Quantum Max Cut on a graph with 7 vertices and 12 edges

On 7 qubits, hᵢⱼ = (1 − SWAPᵢⱼ)/2 projects on a singlet. Bound the top eigenvalue λ of Σ hᵢⱼ over the 12 edges 1–2, 1–4, 1–7, 2–3, 2–4, 2–6, 3–4, 3–7, 4–5, 5–6, 5–7, 6–7.

Bounds are rounded outwards (lower ones down, upper ones up). Percentages come from the printed bounds, and the share of λ that the matching achieves is rounded down.

Any state's score bounds λ from below. A maximum cut, {1,3,5,6} | {2,4,7}, misses 2–4, 5–6, and scores 10/2 as a product state. Singlets on the matching 2–6, 3–7, 4–5 leave 1/4 on the other edges, and score 3 + 9/4 = 5.25.

From above, a star of d edges has Σh ≤ (d+1)/2, so the positive parts of 2⟨h⟩ − 1 form a fractional matching. Its dual, yᵢ + yⱼ ≥ 1 with y = 1/2 on every vertex, gives λ ≤ (12 + 3.5)/2 = 7.75.

Squares of Hermitian operators are nonnegative, and expand by h² = h and {hᵢⱼ, hᵢₖ} = (hᵢⱼ + hᵢₖ − hⱼₖ)/2. Images are under the 4 symmetries generated by (2 4)(5 6) and (1 3).
  (4 − 2(h₁₂ + h₂₃ + h₂₆) − h₂₄)² = 16 − 7(h₁₂ + h₂₃ + h₂₆) − 4h₂₄ − 2(h₁₃ + h₁₆ + h₃₆) − (h₁₄ + h₃₄ + h₄₆), weight 2, 2 images
  (9 − 4(h₁₂ + h₂₃) − 2h₂₄ − 5h₂₆)² = 81 − 34(h₁₂ + h₂₃) − 19h₂₄ − 40h₂₆ − 8h₁₃ − 4(h₁₄ + h₃₄) − 10(h₁₆ + h₃₆) − 5h₄₆, weight 1, 2 images
  (3 − 2(h₁₇ + h₃₇))² = 9 − 6(h₁₇ + h₃₇) − 2h₁₃, weight 9
  (3 − 2(h₅₆ + h₅₇ + h₆₇))² = 9 − 6(h₅₆ + h₅₇ + h₆₇), weight 9
The weighted sum is ≥ 0, with constant 2×2×16 + 2×81 + 9×9 + 9×9 = 388. Dropping non-edges, each coefficient of −h should reach 54:
  1–2, 1–4, 2–3, 3–4: 2×7 + 2×1 + 34 + 4 = 54
  1–7, 3–7: 9×6 = 54
  2–4: 2×2×4 + 2×19 = 54
  2–6, 4–5: 2×7 + 40 = 54
  5–6: 9×6 = 54
  5–7, 6–7: 9×6 = 54
So λ ≤ 388/54 < 7.1852.

Diagonalization certifies 6.62752 ≤ λ ≤ 6.62753. Measured from the lower end, the stars are 17% off and these squares 8.4%. At level k of a hierarchy, a semidefinite program finds the best sum of squares of degree-k polynomials in Paulis or swaps:
  Pauli level 1 (10 moments): λ ≤ 9.2454, 40% off
  swap level 1 (47 moments): λ ≤ 6.7098, 1.2% off
  Pauli level 2 (47 moments): λ ≤ 6.6555, 0.42% off
  swap level 2 (81 moments, 0.3 s): λ ≤ 6.62753, <0.001% off

Uncertified ⟨h⟩ at swap level 1 (in brackets, the top eigenstate), for one edge of each symmetry class: 0.56 (0.54) on 1–2, 0.69 (0.65) on 1–7, 0.25 (0.25) on 2–4, 0.74 (0.80) on 2–6, 0.48 (0.25) on 5–6, 0.44 (0.54) on 5–7. The relaxation puts 7.688 on the 21 pairs within {1…7}, where a total spin ≥ 1/2 allows (7 − 1)(7 + 3)/8 = 7.5. That constraint alone gives 6.6388, closing 86% of the gap.

Total spin 7/2 scores 0. For each lower total spin S, the top eigenvalue, and its bound from swap level 1 with ⟨hS²⟩ = S(S+1)⟨h⟩ imposed:
  S = 5/2, irrep [6,1], dimension 7 − 1 = 6: x/2 ≈ 3.057, where x³ − 12x² + 44x − 49 = 0; bound 3.058
  S = 3/2, irrep [5,2], dimension 21 − 7 = 14: 5.225; bound 5.272
  S = 1/2, irrep [4,3], dimension 35 − 21 = 14: x/2 ≈ 6.628, where x⁴ − 35x³ + 435x² − 2254x + 4090 = 0; bound 6.638
Only S = 1/2 has a bound reaching λ.

By the printed squares alone, the matching achieves 5.25/7.1852 ≥ 73.0% of λ.